Local energies of the spin-½ Ising trimerized chain with a field along x

Each cell n ∈ ℤ has spins aₙ, bₙ and cₙ of length ½ (ħ = 1), and

H = Σₙ [aᶻₙbᶻₙ + bᶻₙcᶻₙ − 0.5 (cᶻₙaᶻₙ₊₁ + aˣₙ + bˣₙ + cˣₙ)].

Bound the ground-state energy per cell, e, by Barta's inequality with Jastrow functions.

Bounds are rounded outwards (lower ones down, upper ones and ⟨H⟩ up), but a fraction's decimal after ≈ is rounded to the nearest. Gaps come from the printed bounds.

No off-diagonal element in the z basis is positive. The ground state is then nonnegative, so for any ψ > 0, e is an average of the local energy Hψ/ψ per cell over configurations, and at least its minimum. A pattern lists the sites in the order a₁, b₁, c₁, a₂, … and repeats.

For ψ = 1 the local energy is −0.375 on ↑↑↑, −0.625 on ↑↑↓, −1.375 on ↑↓↑, −0.5 on ↑↑↑↑↑↓, −1 on ↑↑↓↑↓↑ and −1.125 on ↑↓↑↓↑↓, and a search of all patterns finds nothing lower than −1.375.

For ψ = Πₙ u^(2 (aᶻₙbᶻₙ + bᶻₙcᶻₙ)) v^(2 cᶻₙaᶻₙ₊₁), lowering aᶻₙ multiplies ψ by u^(−2bᶻₙ) v^(−2cᶻₙ₋₁); lowering bᶻₙ, by u^(−2aᶻₙ − 2cᶻₙ); lowering cᶻₙ, by u^(−2bᶻₙ) v^(−2aᶻₙ₊₁) (with the values before the move).

pattern | local energy | at u = 2/3, v = 4/3
↑↑↑ | 0.375 − 0.25u⁻² − 0.5u⁻¹v⁻¹ | −0.7500
↑↑↓ | −0.125 − 0.25(u⁻¹v + uv) | −0.8472
↑↓↑ | −0.625 − 0.5uv⁻¹ − 0.25u² | −0.9861
↑↑↑↑↑↓ | 0.125 − 0.125(u⁻² + u⁻¹v + uv) − 0.25u⁻¹v⁻¹ | −0.7986
↑↑↑↓↑↓ | 0.125 − 0.125(u⁻² + u²) − 0.25(u⁻¹v + uv) | −0.9340
↑↑↑↓↓↓ | 0.625 − 0.25u⁻² − 0.5u⁻¹v | −0.9375
↑↓↑↓↑↓ | −0.375 − 0.5uv − 0.25u² | −0.9306

Each piece of the local energy depends on at most three consecutive spins, so a configuration is a path through overlapping words, and the lowest is a cycle. The table shows a few, including the lowest from a search of them all, the pattern ↑↓↑, so e ≥ −71/72 ≈ −0.9861.

For ψ = Πₙ u^(2 (aᶻₙbᶻₙ + bᶻₙcᶻₙ)) v^(2 aᶻₙcᶻₙ) w^(2 (bᶻₙaᶻₙ₊₁ + cᶻₙbᶻₙ₊₁)) t^(2 cᶻₙaᶻₙ₊₁), lowering aᶻₙ multiplies ψ by u^(−2bᶻₙ) v^(−2cᶻₙ) w^(−2bᶻₙ₋₁) t^(−2cᶻₙ₋₁); lowering bᶻₙ, by u^(−2aᶻₙ − 2cᶻₙ) w^(−2cᶻₙ₋₁ − 2aᶻₙ₊₁); lowering cᶻₙ, by u^(−2bᶻₙ) v^(−2aᶻₙ) w^(−2bᶻₙ₊₁) t^(−2aᶻₙ₊₁).

pattern | local energy | at u = 15/23, v = 10/9, w = 21/23, t = 19/15
↑↑↑ | 0.375 − 0.25u⁻²w⁻² − 0.5u⁻¹v⁻¹w⁻¹t⁻¹ | −0.9267
↑↑↓ | −0.125 − 0.25(u⁻¹vw⁻¹t + uvwt) | −0.9254
↑↓↑ | −0.625 − 0.5uv⁻¹wt⁻¹ − 0.25u²w² | −0.9252
↑↑↑↑↑↓ | 0.25 − 0.125(u⁻² + u⁻¹v⁻¹w⁻¹t⁻¹ + u⁻¹v⁻¹w⁻¹t + u⁻¹vw⁻¹t⁻¹ + w⁻² + uvwt) | −0.8712

With words of five spins, the search finds no cycle below the pattern ↑↑↑, so e ≥ −0.9267.

A matrix-product state of bond dimension 16 gives e ≤ −0.8945. Each row below optimizes one factor for every product of z components of its type and of even degree. Distances count places in the order above. The factors printed above were simplified, so a row of the same type can do better. A gap is the distance to −0.8945 as a fraction of |e| ≈ 0.8945.

products | factors | e ≥ | gap | some lowest patterns | ⟨H⟩ in ψ | time
pairs, distance ≤ 1 | 3 | −0.977 | 9.2% | ↓↑↓, ↑↑↑↓↓↓, ↑↓↑↓↑↓ | −0.879 | 0.01 s
pairs, distance ≤ 2 | 6 | −0.926 | 3.5% | ↑↑↑, ↑↑↓, ↓↑↑ | −0.8921 | 0.01 s
pairs, distance ≤ 3 | 9 | −0.913 | 2.1% | ↓↑↓, ↑↑↓↑↓↑↓↑↑, ↑↑↓↓↑↑↓↑↓ | −0.89339 | 0.02 s
pairs, distance ≤ 4 | 12 | −0.909 | 1.6% | ↑↓↑, ↓↑↓, ↑↑↓↑↓↑ | −0.8934 | 0.07 s
pairs, distance ≤ 5 | 15 | −0.908 | 1.5% | ↑↓↑, ↓↑↓, ↑↑↑↑↓↑ | −0.8934 | 0.1 s
pairs, distance ≤ 6 | 18 | −0.907 | 1.4% | ↑↓↑, ↓↑↓, ↑↓↑↓↑↓ | not computed | 0.5 s
degree ≤ 4, distance ≤ 3 | 12 | −0.909 | 1.6% | ↑↓↑, ↓↑↓, ↑↑↑↓↑↓ | −0.89390 | 0.03 s
degree ≤ 4, distance ≤ 4 | 24 | −0.9024 | 0.88% | ↑↓↑, ↓↑↓, ↑↑↑↓↑↓ | −0.89433 | 0.3 s

So local energies and that state give −0.9024 ≤ e ≤ −0.8945. The lower bound comes from the optimized factors of the row “degree ≤ 4, distance ≤ 4”, by a separate certificate that is not printed. For comparison, locally translation-invariant density matrices on seven spins give e ≥ −0.8971 (0.2 s), a gap of 0.0026, which is 3.0 times narrower than the 0.0079 of local energies. Altogether, with those density matrices, −0.8971 ≤ e ≤ −0.8945.